Where are the electrons of Th⁷⁺?

The thorium ion Th⁷⁺ has 83 electrons and a fixed nucleus, with H = Σᵢ(−½∇ᵢ² − 90/rᵢ) + W (continuum, nonrelativistic, atomic units), where W sums 1/rᵢⱼ over 3403 pairs. Let n count the electrons within R of the nucleus. Bound ⟨n⟩ in an exact ground state, of energy E, for R = 0.022, 0.076, 0.2, 0.58 and 2.1 bohr.

Bounds are rounded outwards (lower ones down, upper ones up). The gap and percentages come from the printed numbers.

The Hartree–Fock determinant [Xe] 4f¹⁴ 5d¹⁰ 6s² 6p³ ⁴S° gives E ≤ −24349. So for any number t, a lower bound L on H + tn gives, in the ground state, t⟨n⟩ ≥ L − E ≥ L + 24349. Smearing the 83 electrons to Gaussians of width s lowers their repulsion, and their difference from a screening charge (charges q shaped like exp(−r²/a²)) has a positive Coulomb energy. Dropping that square gives Onsager's inequality W ≥ Σᵢu(rᵢ) − D, with u(r) = maxₛ[Σq erf(r/√(a² + s²))/r − 1/(√(2π)s)] and D = ΣΣqq′/√(π(a² + a′²)). That leaves independent electrons, whose lowest levels we add up. At t = 0, (q, a) = (3.6, 0.023), (15.2, 0.086), (36.4, 0.27), (26.7, 0.78) gives D ≤ 9112.51 (the unrounded sum of self-energies near 225, 1072, 1958, 365 and cross terms near 694, 546, 139, 2203, 584, 1329). At a few radii, with one term for each Gaussian and the smeared electron's self-energy last, adding the terms as rounded:

r | best s | u(r) | screened charge 90 − ru
0.01 | 0.012 | 149 + 197 + 152 + 39 − 33 = 504 | 85.0
0.03 | 0.017 | 103 + 188 + 151 + 39 − 23 = 458 | 76.3
0.1 | 0.036 | 36.0 + 132.3 + 144.3 + 38.4 − 11.1 = 339.9 | 56.0
0.3 | 0.084 | 12.0 + 50.6 + 105.1 + 36.6 − 4.7 = 199.6 | 30.1
1 | 0.31 | 3.60 + 15.20 + 36.38 + 24.24 − 1.29 = 78.13 | 11.9
3 | 1.2 | 1.20 + 5.06 + 12.13 + 8.87 − 0.33 = 26.93 | 9.2

Lower bounds on the filled levels of −½∇² − 90/r + u are 1s² −3562.03, 2s² −623.51, 2p⁶ −604.89, 3s² −160.70, 3p⁶ −151.18, 3d¹⁰ −132.88, 4s² −43.51, 4p⁶ −39.05, 4d¹⁰ −30.62, 4f¹⁴ −18.96, 5s² −12.52, 5p⁶ −10.76, 5d¹⁰ −7.66, 6s² −4.73, 6p³ −4.15, so E ≥ −15638.77 − 9112.51 ≥ −24752. That gap, 403 or 1.7% of the upper bound's size, gets divided by t, so t can't be small, while a large t distorts the atom.

The term tn is a barrier of radius R for t > 0, which bounds the count from below, and a well for t < 0, which bounds it from above. The screening is refitted each time. The table has the best t tried from a round series, and, if that gives information, a smaller and a larger one.

R | t | L | count
0.022 | 1000 | −22891 | ≥ 1.4
0.022 | 2000 | −21267 | ≥ 1.5
0.022 | 5000 | −18253 | ≥ 1.2
0.022 | −700 | −26200 | ≤ 2.7
0.022 | −1500 | −28023 | ≤ 2.5
0.022 | −3000 | −32107 | ≤ 2.6
0.076 | 150 | −23307 | ≥ 6.9
0.076 | 300 | −21992 | ≥ 7.8
0.076 | 700 | −19265 | ≥ 7.2
0.076 | −150 | −26337 | ≤ 13.3
0.076 | −300 | −28085 | ≤ 12.5
0.076 | −700 | −33694 | ≤ 13.4
0.2 | 70 | −22884 | ≥ 20.9
0.2 | 150 | −21031 | ≥ 22.1
0.2 | 300 | −18694 | ≥ 18.8
0.2 | −50 | −26221 | ≤ 37.5
0.2 | −100 | −27846 | ≤ 35.0
0.2 | −200 | −31602 | ≤ 36.3
0.58 | 20 | −23581 | ≥ 38.4
0.58 | 50 | −22092 | ≥ 45.1
0.58 | 100 | −20336 | ≥ 40.1
0.58 | −20 | −26004 | ≤ 82.8
0.58 | −50 | −28116 | ≤ 75.4
0.58 | −100 | −32077 | ≤ 77.3
2.1 | 20 | −23291 | ≥ 52.9
2.1 | 50 | −21536 | ≥ 56.2
2.1 | 100 | −19322 | ≥ 50.2
2.1 | −700 | −82849 | ≤ 83.6 (no information)

For the barrier of height 300 and radius 0.076, (q, a) = (3.3, 0.023), (14.4, 0.095), (36.3, 0.27), (28.4, 0.78) gives D ≤ 8659.40 and, per electron, the lower bounds 1s² −3297.86, 2s² −480.08, 2p⁶ −421.61, 3s² −136.71, 3p⁶ −126.11, 3d¹⁰ −121.14, 4s² −37.87, 4p⁶ −33.71, 4d¹⁰ −27.36, 4f¹⁴ −20.70, 5s² −10.79, 5p⁶ −9.21, 5d¹⁰ −6.64, 6s² −4.11, 5f³ −3.95, so H + tn ≥ −13331.73 − 8659.40 ≥ −21992. Hence ⟨n⟩ ≥ (−21992 + 24349)/300 ≥ 7.8.

For the well of depth 300 and radius 0.076, (q, a) = (3.1, 0.021), (16.1, 0.072), (34, 0.25), (28.7, 0.71) gives D ≤ 9860.22 and, per electron, the lower bounds 1s² −3817.44, 2p⁶ −818.22, 2s² −801.92, 3s² −173.62, 3d¹⁰ −164.36, 3p⁶ −162.53, 4s² −45.17, 4p⁶ −40.46, 4d¹⁰ −36.52, 4f¹⁴ −15.56, 5s² −12.44, 5p⁶ −10.64, 5d¹⁰ −8.39, 6s² −4.69, 6p³ −4.11, so H + tn ≥ −18224.53 − 9860.22 ≥ −28085. Hence ⟨n⟩ ≤ (−28085 + 24349)/(−300) ≤ 12.5. Keeping the screening of t = 0 would give only 12.7.

Taking the best rows, and that the count lies between 0 and 83:

R | subshells with ⟨r⟩ < R | determinant's count | certified count | enclosed charge 90 − ⟨n⟩
0.022 | 1s | 2.0 | 1.5 to 2.5 | 87.5 to 88.5
0.076 | 1s 2s 2p | 10.0 | 7.8 to 12.5 | 77.5 to 82.2
0.2 | 1s 2s 2p 3s 3p 3d | 27.8 | 22.1 to 35.0 | 55.0 to 67.9
0.58 | 1s 2s 2p 3s 3p 3d 4s 4p 4d 4f | 60.0 | 45.1 to 75.4 | 14.6 to 44.9
2.1 | 1s 2s 2p 3s 3p 3d 4s 4p 4d 4f 5s 5p 5d 6s 6p | 81.9 | 56.2 to 83.0 | 7.0 to 33.8

The intervals span 50%, 47%, 46%, 51% and 33% of the determinant's counts. On average at most 26.8 electrons lie beyond 2.1 bohr.